The lowest band of a two-dimensional electron in a reversing magnetic field

H = −∂²/∂x² + (−i∂/∂y − A(x))² + V(x) acts in the continuum plane. The field B = A′ is 1 for x < 0, −0.5 for 0 < x < 1 and 1 for x > 1, and A(0) = 0. V is −0.5 for 0 < x < 1, and otherwise 0. Enclose E, the bottom of the spectrum.

Bounds are rounded outwards (lower ones down, upper ones up), and the least values of G and the parabolas' minima are rounded down. Gaps come from the printed numbers.

Here A = x, −½x and x − 1.5 in turn. For ψ = e^(iky)f(x), the potential for f is (A − k)² + V, with lowest level E(k). The commutator of the two velocities gives H ≥ B + V ≥ −1. Keeping some kinetic energy, H ≥ −0.75∂²/∂x² + ½B + V, a potential with steps 0.5, −0.75 and 0.5 whose spectrum starts above 0.158.

From above, take f = 6 + x − x² on −2 < x < 3, and 0 elsewhere.
x | ∫f² | ∫f′² | ∫Af² | ∫A²f²
−2 to 0 | 496/15 | 62/3 | −292/15 | 1808/105
0 to 1 | 1141/30 | 1/3 | −1141/120 | 331/105
1 to 3 | 496/15 | 62/3 | 44/15 | 632/105
The best k is ⟨A⟩ ≈ −0.2500, with energy 0.4000 + 0.2533 − 0.0625 − 0.1826 (the last from V), so E ≤ 0.409.

At k = −0.2, for any continuous F, expanding ∫(f′ + Ff)² ≥ 0 bounds E(k) by the least of G = F′ − F² + (A + 0.2)² + V.
x | F | G | least
below −1 | −0.3 + 0.8x | 0.75 + 0.88x + 0.36x² | 0.212
−1 to −0.75 | −0.3 + 0.8x | 0.75 + 0.88x + 0.36x² | 0.230
−0.75 to −0.5 | −0.36 + 0.72x | 0.6304 + 0.9184x + 0.4816x² | 0.212
−0.5 to −0.25 | −0.4 + 0.64x | 0.52 + 0.912x + 0.5904x² | 0.211
−0.25 to 0 | −0.42 + 0.56x | 0.4236 + 0.8704x + 0.6864x² | 0.248
0 to 0.25 | −0.42 + 0.88x | 0.2436 + 0.5392x − 0.5244x² | 0.243
0.25 to 0.5 | −0.39 + 0.76x | 0.1479 + 0.3928x − 0.3276x² | 0.225
0.5 to 0.75 | −0.37 + 0.72x | 0.1231 + 0.3328x − 0.2684x² | 0.221
0.75 to 1 | −0.4 + 0.76x | 0.14 + 0.408x − 0.3276x² | 0.220
1 to 1.25 | −0.08 + 0.44x | 2.1236 − 2.5296x + 0.8064x² | 0.221
1.25 to 1.5 | −0.23 + 0.56x | 2.1971 − 2.3424x + 0.6864x² | 0.227
1.5 to 1.75 | −0.29 + 0.6x | 2.2059 − 2.252x + 0.64x² | 0.224
1.75 to 2 | −0.29 + 0.6x | 2.2059 − 2.252x + 0.64x² | 0.224
above 2 | −0.89 + 0.9x | 1.7979 − 0.998x + 0.19x² | 0.487
So E(−0.2) ≥ 0.211, against an uncertified estimate of 0.278.

Outside −3 ≤ k ≤ 2.5, |A − k| ≥ 2.5 for 0 ≤ x ≤ 1. Any zero of A − k then has 2.5 magnetic lengths of uniform field on each side. Cut out with Neumann ends, that oscillator starts above 0.98|B|, and the potential is higher everywhere else, so E(k) ≥ 0.98. In between, E(k) − k² is a minimum of functions linear in k, so it's concave and lies above its chords. Fine step potentials bound E(k) at each node:
k | E(k) ≥ | parabola below E back to the last node (rounded) | its minimum
−3 | 0.999 | – | –
−1.4 | 0.892 | k² + 4.3331k + 4.9984 | 0.304 at −2.17
−0.5 | 0.321 | k² + 1.2656k + 0.7038 | 0.303 at −0.63
−0.28 | 0.276 | k² + 0.5755k + 0.3587 | 0.275 at −0.29
−0.2 | 0.278 | k² + 0.5050k + 0.3390 | 0.275 at −0.253
0 | 0.321 | k² + 0.4150k + 0.3210 | 0.278 at −0.2
0.3 | 0.485 | k² + 0.2467k + 0.3210 | 0.321 at 0
1.1 | 0.952 | k² − 0.8163k + 0.6399 | 0.473 at 0.41
2.5 | 0.999 | k² − 3.5664k + 3.6651 | 0.485 at 1.78
The weakest stretch, −0.28 to −0.2, gives E ≥ 0.275.

Finite elements at k = −0.25 give E ≤ 0.276318. Adding nodes where the bound is weakest, with each E(k) bounded to five places:
nodes | weakest k | lower | gap/max abs(B) | seconds
2 | −0.25 | −6.6 | 6.9 | 0.8
4 | 1.11 | −1.0 | 1.3 | 1
7 | −0.25 | 0.259 | 0.017 | 2
11 | −0.25 | 0.276265 | 5.3e-5 | 3
With 11 nodes, the parabolas stay above the unrounded upper bound outside [−0.28, −0.24], so any minimizing k lies there.

At k = −0.25, ⟨x⟩ ≈ 0.50, ⟨(A − k)²⟩ ≈ 0.146 and E″ ≈ 1.5, and the regions hold 0.27465, 0.45070 and 0.27465 of the state (uncertified). The band dips at least 0.723 below the bulk Landau level 1.